A local average in the two-species Widom–Rowlinson gas on the square-centred square–octagon lattice

The infinite square-centred square–octagon lattice has sites A to E in each cell (x,y). The bonds are A–B, A–C, A–D, A–E(0,−1), B–C, B–D(−1,0), B–E, C–D, C–E, D–E and their translates, where a bare letter means cell 0. Each site is empty (0, with n = 0) or holds a particle a or b (n = 1). cᵢⱼ is 1 for two particles of different species and otherwise 0. The Boltzmann weight has a factor (1 − cᵢⱼ) for each bond and (1/3)^nᵢ for each site. Bound ⟨nᵢ⟩ on site E, averaged over the lattice's symmetries, in any periodic Gibbs state.

Bounds are rounded outwards (lower ones down, upper ones up), and the gaps between them come from the printed numbers.

Averaging over lattice symmetries and permuting the species keeps a state Gibbs. In a Gibbs state any finite set of free sites has Boltzmann probabilities given its boundary (the Dobrushin–Lanford–Ruelle equations), but the boundary's distribution is unknown. So any quantity's average lies between its least and greatest conditional mean, and terms that average to zero by symmetry may be added to it first. The tables give these conditional means, with one boundary state for each distinct row of means, and in each ⟨X⟩ is the wanted average. Boundary states that break an exclusion, or leave the free sites no allowed state, cannot occur and are left out.

Let site 0 = A be free, with the boundary 1 = B, 2 = C, 3 = D, 4 = E(0,−1). Take X = n₀, Y = (n₁ + n₃ + n₄)/3, V = n₀n₂ and W = (n₁n₂ + n₂n₃)/2. By symmetry ⟨X⟩ = ⟨Y⟩ and ⟨V⟩ = ⟨W⟩.
boundary | odds 0:a:b | X | Y | V | W | X − (6/11)(X − Y) + (4/11)(V − W) | X − (3/23)(X − Y)
0000 | 3:1:1 | 2/5 | 0 | 0 | 0 | 2/11 | 8/23
000a | 3:1:0 | 1/4 | 1/3 | 0 | 0 | 0.295 | 0.261
00aa | 3:1:0 | 1/4 | 2/3 | 0 | 0 | 0.477 | 0.304
00ab | 1:0:0 | 0 | 2/3 | 0 | 0 | 0.364 | 0.087
0a00 | 3:1:0 | 1/4 | 0 | 1/4 | 0 | 0.205 | 0.217
0a0a | 3:1:0 | 1/4 | 1/3 | 1/4 | 0 | 0.386 | 0.261
0a0b | 1:0:0 | 0 | 1/3 | 0 | 0 | 2/11 | 0.043
0aa0 | 3:1:0 | 1/4 | 1/3 | 1/4 | 1/2 | 0.205 | 0.261
0aaa | 3:1:0 | 1/4 | 2/3 | 1/4 | 1/2 | 0.386 | 0.304
0aab | 1:0:0 | 0 | 2/3 | 0 | 1/2 | 2/11 | 0.087
a0aa | 3:1:0 | 1/4 | 1 | 0 | 0 | 0.659 | 8/23
a0ab | 1:0:0 | 0 | 1 | 0 | 0 | 0.545 | 0.130
aaa0 | 3:1:0 | 1/4 | 2/3 | 1/4 | 1 | 0.205 | 0.304
aaaa | 3:1:0 | 1/4 | 1 | 1/4 | 1 | 0.386 | 8/23
aaab | 1:0:0 | 0 | 1 | 0 | 1 | 2/11 | 0.130
X − (6/11)(X − Y) + (4/11)(V − W) is least at 0000, 0a0b and two other rows, so ⟨X⟩ ≥ 2/11. X − (3/23)(X − Y) is greatest at 0000, a0aa and aaaa, so ⟨X⟩ ≤ 8/23.

Let sites 0 = A and 1 = C be free, with the boundary 2 = B, 3 = D, 4 = E(0,−1), 5 = E. Take X = n₀, Y = (n₂ + n₃ + n₄ + n₅)/4, V = n₀n₁ and W = (n₁n₂ + n₁n₃ + n₁n₅)/3. By symmetry ⟨X⟩ = ⟨Y⟩ and ⟨V⟩ = ⟨W⟩.
boundary | odds 00:0a:0b:a0:aa:b0:bb | X | Y | V | W | X − (11/17)(X − Y) + (13/11)(V − W) | X − (5/14)(X − Y) + (14/13)(V − W)
0000 | 9:3:3:3:1:3:1 | 8/23 | 0 | 2/23 | 0 | 0.226 | 664/2093
000a | 9:3:0:3:1:3:0 | 7/19 | 1/4 | 1/19 | 4/57 | 0.271 | 0.307
00a0 | 9:3:3:3:1:0:0 | 4/19 | 1/4 | 1/19 | 0 | 0.298 | 0.281
00aa | 9:3:0:3:1:0:0 | 1/4 | 1/2 | 1/16 | 1/12 | 0.387 | 0.317
00ab | 3:0:1:1:0:0:0 | 1/5 | 1/2 | 0 | 1/15 | 0.315 | 0.235
0a00 | 9:3:0:3:1:0:0 | 1/4 | 1/4 | 1/16 | 1/12 | 0.2254 | 0.228
0a0a | 9:3:0:3:1:0:0 | 1/4 | 1/2 | 1/16 | 1/6 | 0.289 | 0.227
0aaa | 9:3:0:3:1:0:0 | 1/4 | 3/4 | 1/16 | 1/6 | 0.450 | 0.316
0ab0 | 3:1:0:0:0:0:0 | 0 | 1/2 | 0 | 1/12 | 505/2244 | 0.089
0aba | 3:1:0:0:0:0:0 | 0 | 3/4 | 0 | 1/6 | 0.288 | 0.088
aa0a | 9:3:0:3:1:0:0 | 1/4 | 3/4 | 1/16 | 1/4 | 0.352 | 0.227
aaaa | 9:3:0:3:1:0:0 | 1/4 | 1 | 1/16 | 1/4 | 0.514 | 0.316
aaba | 3:1:0:0:0:0:0 | 0 | 1 | 0 | 1/4 | 0.352 | 0.088
ab00 | 1:0:0:0:0:0:0 | 0 | 1/2 | 0 | 0 | 0.324 | 0.179
aba0 | 1:0:0:0:0:0:0 | 0 | 3/4 | 0 | 0 | 0.485 | 0.268
X − (11/17)(X − Y) + (13/11)(V − W) is least at 0ab0, so ⟨X⟩ ≥ 505/2244. X − (5/14)(X − Y) + (14/13)(V − W) is greatest at 0000, so ⟨X⟩ ≤ 664/2093.

Let sites 0 = A, 1 = B and 2 = C be free, with the boundary 3 = D, 4 = E(0,−1), 5 = D(−1,0), 6 = E. Take X = (n₀ + n₁)/2, Y = (n₃ + n₄ + n₅ + n₆)/4, V = (n₀n₅ + n₁n₄)/2 and W = (n₃n₄ + n₅n₆)/2. By symmetry ⟨X⟩ = ⟨Y⟩ and ⟨V⟩ = ⟨W⟩.
boundary | X | Y | V | W | X − (5/22)(X − Y) − (1/51)(V − W) | X − (4/39)(X − Y) + (2/29)(V − W)
0000 | 32/101 | 0 | 0 | 0 | 0.245 | 1120/3939
000a | 41/146 | 1/4 | 0 | 0 | 0.274 | 0.278
00a0 | 22/85 | 1/4 | 14/85 | 0 | 0.254 | 0.269
00aa | 41/146 | 1/2 | 25/146 | 1/2 | 0.337 | 0.281
00ab | 7/38 | 1/2 | 7/38 | 1/2 | 0.262 | 0.195
0a0a | 1/4 | 1/2 | 1/8 | 0 | 0.304 | 0.284
0a0b | 7/38 | 1/2 | 2/19 | 0 | 0.254 | 0.224
0aa0 | 16/73 | 1/2 | 16/73 | 0 | 0.279 | 0.263
0aaa | 1/4 | 3/4 | 1/4 | 1/2 | 0.369 | 0.284
0aab | 1/10 | 3/4 | 1/10 | 1/2 | 0.256 | 0.139
0ab0 | 4/23 | 1/2 | 4/23 | 0 | 0.2446 | 0.219
0aba | 1/8 | 3/4 | 1/8 | 1/2 | 0.274 | 0.163
0abb | 7/38 | 3/4 | 7/38 | 1/2 | 0.319 | 0.220
a00a | 1/4 | 1/2 | 0 | 0 | 0.307 | 0.276
a0aa | 1/4 | 3/4 | 1/8 | 1/2 | 0.371 | 0.275
aaaa | 1/4 | 1 | 1/4 | 1 | 0.435 | 0.275
aaba | 1/8 | 1 | 1/8 | 1 | 0.341 | 0.154
abba | 0 | 1 | 0 | 1 | 0.247 | 0.034
X − (5/22)(X − Y) − (1/51)(V − W) is least at 0ab0, so ⟨X⟩ ≥ 0.2446. X − (4/39)(X − Y) + (2/29)(V − W) is greatest at 0000, so ⟨X⟩ ≤ 1120/3939.

Using every such identity gives a linear program for the boundary states' probabilities. Each row below adds one set of free sites, which replaces any that it contains. Gaps are relative to |⟨nᵢ⟩|, which is 0.268 at the last row's midpoint.
region added | unknowns | ⟨nᵢ⟩ ≥ | ⟨nᵢ⟩ ≤ | gap | time
each single site | 26 | 0.222 | 0.317 | 35% | 0.01 s
A, C | 19 | 0.243 | 0.296 | 20% | <0.01 s
A, B | 59 | 0.248 | 0.284 | 13% | 0.02 s
E(0,−1), A | 111 | 0.248 | 0.284 | 13% | 0.03 s
A, C, E | 112 | 0.259 | 0.279 | 7.5% | 0.03 s
A, B, C | 91 | 0.259 | 0.279 | 7.5% | 0.02 s
A, B, C, D | 80 | 0.261 | 0.279 | 6.7% | 0.02 s
A, B, C, D, E | 65 | 0.261 | 0.279 | 6.7% | 0.01 s
A, B, C, D, E, A(0,1) | 133 | 0.2667 | 0.2702 | 1.3% | 0.2 s
A, B, C, D, E, A(0,1), C(0,1) | 133 | 0.2667 | 0.2702 | 1.3% | 0.4 s

In row 8, the range is [0.158, 0.296] from one region and its own symmetries alone, [0.260, 0.279] with identities between single sites and [0.261, 0.279] with those between pairs. With the weight (1/3)^(nᵢ) changed to w^(nᵢ), row 8 gives [0.150, 0.154] at w = 1/8, [0.199, 0.207] at w = 1/5, [0.315, 0.348] at w = 1/2 and [0.354, 0.405] at w = 2/3.